Weighted clusters for the spin-1/2 XXZ model on the plaquette square lattice, J = (1, 0.5), Δ = 1.5

Spins 1/2 sit on the infinite plaquette square lattice. Its 2D cell has four sites (A1 to A4), and A2(0,−1) is A2 shifted by (0,−1) cells. Each cell's eight bonds form two symmetry classes:
class 1, J₁ = 1: A1–A2, A1–A4, A2–A3, A3–A4 (making squares)
class 2, J₂ = 0.5: A1–A2(0,−1), A1–A4(−1,0), A2–A3(−1,0), A3–A4(0,1) (making squares)
H = Σ J (SˣᵢSˣⱼ + SʸᵢSʸⱼ + Δ SᶻᵢSᶻⱼ) counts each bond once, with Δ = 1.5 and ħ = 1. Bound the ground-state energy per site, e.

Bounds are rounded outwards (lower ones down, upper ones up). Unless stated otherwise, gaps and percentages come from the printed numbers.

Let t₁, t₂ be the means of ⟨SˣSˣ + SʸSʸ⟩ over each class and z₁, z₂ those of ⟨SᶻSᶻ⟩ over each class. Then e = t₁ + 0.5 t₂ + 1.5 z₁ + 0.75 z₂. One bond splits by its total Sᶻ, with levels −0.875, 0.125, 0.375 in class 1; −0.4375, 0.0625, 0.1875 in class 2. Term by term, e ≥ −0.875 − 0.4375 = −1.3125.

Any state bounds e from above. These repeat a unit along the given cell vectors, perhaps with commuting or disjoint gates on top, so that interval arithmetic can evaluate them on the infinite lattice.
optimized unit | repeated by | e ≤
four unentangled spins | (1,0) (0,1) | −0.5625 + 10⁻⁶
four spins with 8 commuting gates exp(−iθSᶻSᶻ), one a bond, in local axes | (1,0) (0,1) | −0.6527
one 16-site cluster | (2,0) (0,2) | −0.6562
one 16-site cluster joined by three 4-site gates | (2,0) (0,2) | −0.6637

For Anderson's cluster bound, spread one cell's total couplings, 4 for t₁, 2 for t₂, 6 for z₁ and 3 for z₂, over the matching terms in a cluster, to make an operator W. Averaged over its symmetry copies, ⟨W⟩ = 4e in the ground state, so e ≥ λ/4 for its lowest eigenvalue λ. The weights can be tuned, and other terms added with weights that cancel over equivalent places, since neither changes that average. These are six of 50 clusters tried with tuned weights, each the best trade-off of bound and simplicity in its size range, except V, picked as a weaker contrast:
I, A1 with its four neighbours and one further site: A1, A2, A4, A3, A2(0,−1), A4(−1,0)
II, a class-1 bond with its six neighbours: A1, A2, A3(−1,0), A4(−1,0), A3, A4, A1(0,1), A2(0,−1)
III, A1 with its four neighbours and five further sites: A1, A2, A4, A3, A2(0,−1), A4(−1,0), A3(−1,0), A3(0,−1), A1(1,0), A1(0,1)
IV, a square with its eight neighbours: A1, A2, A3(−1,0), A4(−1,0), A1(0,1), A2(0,−1), A3(−1,−1), A4(−1,1), A3, A4, A1(−1,0), A2(−1,0)
V, a class-2 square with its eight neighbours: A1, A2(0,−1), A3(−1,−1), A4(−1,0), A2, A4, A1(−1,0), A1(0,−1), A3(−1,0), A3(0,−1), A2(−1,−1), A4(−1,−1)
VI, A1 with its four neighbours and nine further sites: A1, A2(0,−1), A4(−1,0), A3(−1,−1), A2, A4, A3, A3(−1,0), A3(0,−1), A1(−1,0), A1(0,−1), A2(−1,−1), A4(−1,−1), A1(−1,−1)

The table has certified lower bounds on e, with the number of free weights in brackets. The gap is from a row's best bound to the best trial state's energy, relative to that energy's magnitude, 0.6637.
cluster | sites | bonds by class | equal weights | tuned weights | added pair terms | added four-site terms | gap | seconds
I | 6 | 4+2 | −0.7352 | −0.7079 (2) | −0.7060 (4) | −0.7060 (6) | 6.4% | 0.2
II | 8 | 5+4 | −0.7490 | −0.6963 (8) | −0.6962 (14) | −0.6962 (83) | 4.9% | 0.4
III | 10 | 6+6 | −0.7524 | −0.6854 (8) | −0.6812 (28) | not run | 2.6% | 0.8
IV | 12 | 8+8 | −0.7389 | −0.6792 (8) | −0.6749 (16) | not run | 1.7% | 1
V | 12 | 8+8 | −0.7273 | −0.6859 (2) | none free | not run | 3.3% | 1
VI | 14 | 12+8 | −0.6968 | −0.6771 (6) | −0.6721 (28) | not run | 1.3% | 8
On VI, tuned weights close 60% of the gap from −0.6968 and added pair terms 15%. The 10 sites of III beat the 12 of V by 0.0047.

Number the sites of IV from 1 to 12. Each row's terms share its weight evenly.
for | terms | equal weight | mean in a ground state of that W | tuned weight
t₁ | 1–2, 3–4 | 1 | −0.249 | 1.6
t₁ | 1–10, 2–9, 3–12, 4–11 | 2 | −0.260 | 1.9
t₁ | 9–10, 11–12 | 1 | −0.308 | 0.5
t₂ | 1–4, 2–3 | 0.5 | −0.084 | 1
t₂ | 1–6, 2–5, 3–8, 4–7 | 1 | −0.099 | 1
t₂ | 5–8, 6–7 | 0.5 | −0.409 | 0
z₁ | 1–2, 3–4 | 1.5 | −0.182 | 3.1
z₁ | 1–10, 2–9, 3–12, 4–11 | 3 | −0.180 | 3.4
z₁ | 9–10, 11–12 | 1.5 | −0.197 | −0.5
z₂ | 1–4, 2–3 | 0.75 | −0.108 | 2.1
z₂ | 1–6, 2–5, 3–8, 4–7 | 1.5 | −0.110 | 1.1
z₂ | 5–8, 6–7 | 0.75 | −0.237 | −0.2
Equal weights let t₂ be −0.409 on 5–8 but −0.084 on the equivalent 1–4. Tuning gives these two terms the weights 0 and 0.50, and both means become −0.106 in a mixture of the tuned W's lowest states. For total Sᶻ = 0, 1, 2, 3, 4, W's lowest levels are −2.7178, −2.6818, −2.6570, −2.4135, −2.0892, and no other sector goes below the least of them. With these rounded weights, interval Cholesky factorization proves W ≥ −2.7178, so e ≥ −0.6795. The table's −0.6792 comes from a separate certificate, with the weights tuned to seven decimals.

That optimum still tells apart operators that the lattice makes equivalent. Added terms equalize the sets (a), (b) and (c) in turn, each the best of up to four tried, using three of the eight further free weights.
set | added terms | mean just before its turn | weight
(a) | Sᶻ₁Sᶻ₁₂, Sᶻ₃Sᶻ₁₀, Sᶻ₄Sᶻ₉, Sᶻ₂Sᶻ₁₁ | −0.145 | 0.44
(a) | Sᶻ₅Sᶻ₁₀, Sᶻ₆Sᶻ₉, Sᶻ₈Sᶻ₁₁, Sᶻ₇Sᶻ₁₂ | −0.163 | −0.44
(b) | Sᶻ₁Sᶻ₈, Sᶻ₂Sᶻ₇, Sᶻ₄Sᶻ₅, Sᶻ₃Sᶻ₆ | −0.143 | 0.72
(b) | Sᶻ₅Sᶻ₁₂, Sᶻ₇Sᶻ₁₀, Sᶻ₈Sᶻ₉, Sᶻ₆Sᶻ₁₁ | −0.153 | −0.72
(c) | SˣSˣ + SʸSʸ on 1–12, 2–11, 3–10, 4–9 | −0.049 | 0.16
(c) | SˣSˣ + SʸSʸ on 5–10, 6–9, 7–12, 8–11 | −0.084 | −0.16
The twelve earlier weights are now 1.64, 2.21, 0.15, 0.95, 1.03, 0.02, 3.78, 2.38, −0.16, 1.75, 1.47, −0.22. With this rounding, W ≥ −2.7018, so e ≥ −0.6755, a gain of 0.004. With unrounded weights, the three steps bring 56%, 24% and 20% of the gain. The table's −0.6749 comes from a separate certificate, with all 16 free weights tuned to seven decimals.

The best lower bound is the table's entry for VI with added pair terms, whose certificate isn't printed. So −0.6721 ≤ e ≤ −0.6637, which is 0.1012 to 0.1096 below the unentangled state's −0.5625. Quantum Monte Carlo on 1024 sites at temperature 1/40 gives an uncertified −0.6649 ± 0.0001, 86% of the way from the lower bound to the upper.
uncertified mean | optimum of cluster VI | best trial state | difference × coefficient in e
t₁ | −0.2017 | −0.1732 | 0.0285
t₂ | −0.0856 | −0.0619 | 0.0119
z₁ | −0.2029 | −0.2144 | −0.0173
z₂ | −0.1642 | −0.1840 | −0.0149
The last column adds up to 0.0082, which differs from cluster VI's gap of 0.0084 owing to rounding.

Retuning cluster IV, without added terms, at other values of Δ gives these bounds, beside its uncertified means:
Δ | e ≥ | t₁ | t₂ | z₁ | z₂
0 | −0.4348 | −0.31 | −0.25 | −0.07 | −0.03
0.5 | −0.4867 | −0.31 | −0.22 | −0.10 | −0.05
1 | −0.5633 | −0.29 | −0.17 | −0.15 | −0.08
2 | −0.8314 | −0.15 | −0.07 | −0.22 | −0.21
2.5 | −1.0004 | −0.11 | −0.05 | −0.23 | −0.22
3.5 | −1.3563 | −0.07 | −0.03 | −0.24 | −0.24
Used as a trial state at another Δ, the original ground state has energy e + (z₁ + 0.5 z₂)(Δ − 1.5), which can't be below that row's bound. Since e ≤ −0.6637, Δ = 2 gives z₁ + 0.5 z₂ ≥ (−0.8314 + 0.6637)/0.5 ≥ −0.336 and Δ = 1 gives z₁ + 0.5 z₂ ≤ (−0.5633 + 0.6637)/(−0.5) ≤ −0.200.